A copper complex with 7 nuclei, in a field

An electron spin 1/2 has H = 60 Sᶻ + Σ A S·I (model values, MHz) with 1 × ⁶³Cu (I = 3/2, A = 10), 4 × ¹H (I = 1/2, A = 3), 1 × ¹H (I = 1/2, A = 2) and 1 × ¹⁴N (I = 1, A = −8). Bound the lowest energy E at M = Sᶻ + Σ Iᶻ = −7/2, 1/2 and 7/2.

Bounds are rounded outwards (lower ones down, upper ones up), and the pieces' minima and the coefficients in Hψ/ψ are rounded down. Gains and percentages come from the printed bounds.

A star of bonds has no sign problem, so by Perron–Frobenius each group's total spin K is maximal in the lowest state, K = (3/2, 2, 1/2, 1). Give each a piece A S·K + βSᶻ − μm, with m = Sᶻ + Kᶻ. These sum to H − μM if Σβ = 60 + 3μ, and then E ≥ μM + the sum of their minima. Their lower Breit–Rabi levels are −A/4 − μm − ½√(A²(K+½)² + 2Aβm + β²), or AK/2 ± β/2 − μm in the stretched states m = ±(K+½). With μ = 0, β = (41, 13, 6, 0) gives E ≥ −29.431 − 10.000 − 3.663 − 4.000 = −47.094 at every M.

Barta's bound is E ≥ min Hψ/ψ for any ψ > 0, with the off-diagonal elements made negative. View a group as 2K qubits with n up, and take ψ = Π zⁿ. To the diagonal energy, flip-flops add −Σ|A|z(2K − n)/2 with the electron up, and −Σ|A|n/(2z) with it down.

M = −7/2. The basis state Sᶻ = −1/2, Kᶻ = (1/2, −2, −1/2, −1) gives E ≤ −(60 + 10×1/2 − 3×2 − 2×1/2 + 8×1)/2 = −33. With μ = −5 the minima are:
  A = 10, β = 54.62, at m = 0: −2.5 − ½√(20² + 54.62²) ≥ −31.584
  A = 3, β = 3.57, at m = −3/2: −0.75 − 7.5 − ½√(7.5² − 32.13 + 3.57²) ≥ −11.286
  A = 2, β = −3.75, at m = −1 (stretched): 0.5 + 1.875 − 5 ≥ −2.625
  A = −8, β = −9.44, at m = −3/2 (stretched): −4 + 4.72 − 7.5 ≥ −6.780
So E ≥ −31.584 − 11.286 − 2.625 − 6.780 + 17.5 = −34.775. With z = (3.43, 0.302, 0.183, 0.382), Hψ/ψ is at least:
  electron up, Σn = 1: −33.501 + 22.15n₁ + 1.953n₂ + 1.183n₃ − 2.472n₄, least at (0, 0, 0, 1): −35.973
  electron down, Σn = 2: −23 − 6.458n₁ − 6.467n₂ − 6.465n₃ − 6.472n₄, least at (0, 0, 0, 2): −35.944
So E ≥ −35.973 by Barta. Diagonalizing 13 states certifies [−34.76191, −34.76190], with ⟨Kᶻ⟩ ≈ (0.44, −1.98, −0.50, −0.99).

M = 1/2. The basis state Sᶻ = −1/2, Kᶻ = (3/2, 1, −1/2, −1) gives E ≤ −(60 + 10×3/2 + 3×1 − 2×1/2 + 8×1)/2 = −42.5. With μ = −1.4 the minima are:
  A = 10, β = 38.01, at m = 1: −2.5 + 1.4 − ½√(20² + 760.2 + 38.01²) ≥ −26.620
  A = 3, β = 19.16, at m = 1/2: −0.75 + 0.7 − ½√(7.5² + 57.48 + 19.16²) ≥ −11.014
  A = 2, β = 2.1, at m = −1 (stretched): 0.5 − 1.05 − 1.4 ≥ −1.950
  A = −8, β = −3.47, at m = −3/2 (stretched): −4 + 1.735 − 2.1 ≥ −4.365
So E ≥ −26.620 − 11.014 − 1.950 − 4.365 − 0.7 = −44.649. With z = (3.57, 4.38, 1.19, 1), Hψ/ψ is at least:
  electron up, Σn = 5: −66.02 + 22.85n₁ + 8.07n₂ + 2.19n₃, least at (0, 2, 1, 2): −47.69
  electron down, Σn = 6: −23 − 6.401n₁ − 1.843n₂ − 1.841n₃, least at (3, 3, 0, 0): −47.732
So E ≥ −47.732 by Barta. Diagonalizing 42 states certifies [−43.6898, −43.6897], with ⟨Kᶻ⟩ ≈ (1.47, 0.99, −0.48, −0.99).

M = 7/2. The basis state Sᶻ = −1/2, Kᶻ = (3/2, 2, 1/2, 0) gives E ≤ −(60 + 10×3/2 + 3×2 + 2×1/2)/2 = −41. With μ = 3.6 the minima are:
  A = 10, β = 32, at m = 1: −2.5 − 3.6 − ½√(20² + 640 + 32²) ≥ −28.816
  A = 3, β = 10, at m = 3/2: −0.75 − 5.4 − ½√(7.5² + 90 + 10²) ≥ −13.997
  A = 2, β = 5, at m = 0: −0.5 − ½√(2² + 5²) ≥ −3.193
  A = −8, β = 23.8, at m = −1/2: 2 + 1.8 − ½√(12² + 190.4 + 23.8²) ≥ −11.207
So E ≥ −28.816 − 13.997 − 3.193 − 11.207 + 12.6 = −44.613. With z = (7.074, 25.91, 39.37, 11.09), Hψ/ψ is at least:
  electron up, Σn = 8: −366.66 + 40.37n₁ + 40.365n₂ + 40.37n₃ + 40.36n₄, least at (2, 4, 0, 2): −43.74
  electron down, Σn = 9: −23 − 5.707n₁ − 1.558n₂ − 1.026n₃ + 3.639n₄, least at (3, 4, 1, 1): −43.74
So E ≥ −43.74 by Barta. Diagonalizing 13 states certifies [−42.50009, −42.50008], with ⟨Kᶻ⟩ ≈ (1.48, 2.00, 0.50, 0.004).

Each bound's distance from the upper end of E's enclosure, relative to that end's gain below the basis state. The last two bounds optimize a log ψ that is quadratic in the n's:
M | gain | pieces | Barta | quadratic, lower | quadratic, upper
−7/2 | 1.7619 | 0.74% | 69% | −34.76191 (<0.01%) | −34.76190 (<0.01%)
1/2 | 1.1897 | 81% | 340% | −43.93 (20%) | −43.6874 (0.19%)
7/2 | 1.50008 | 141% | 83% | −42.50010 (<0.01%) | −42.50008 (<0.01%)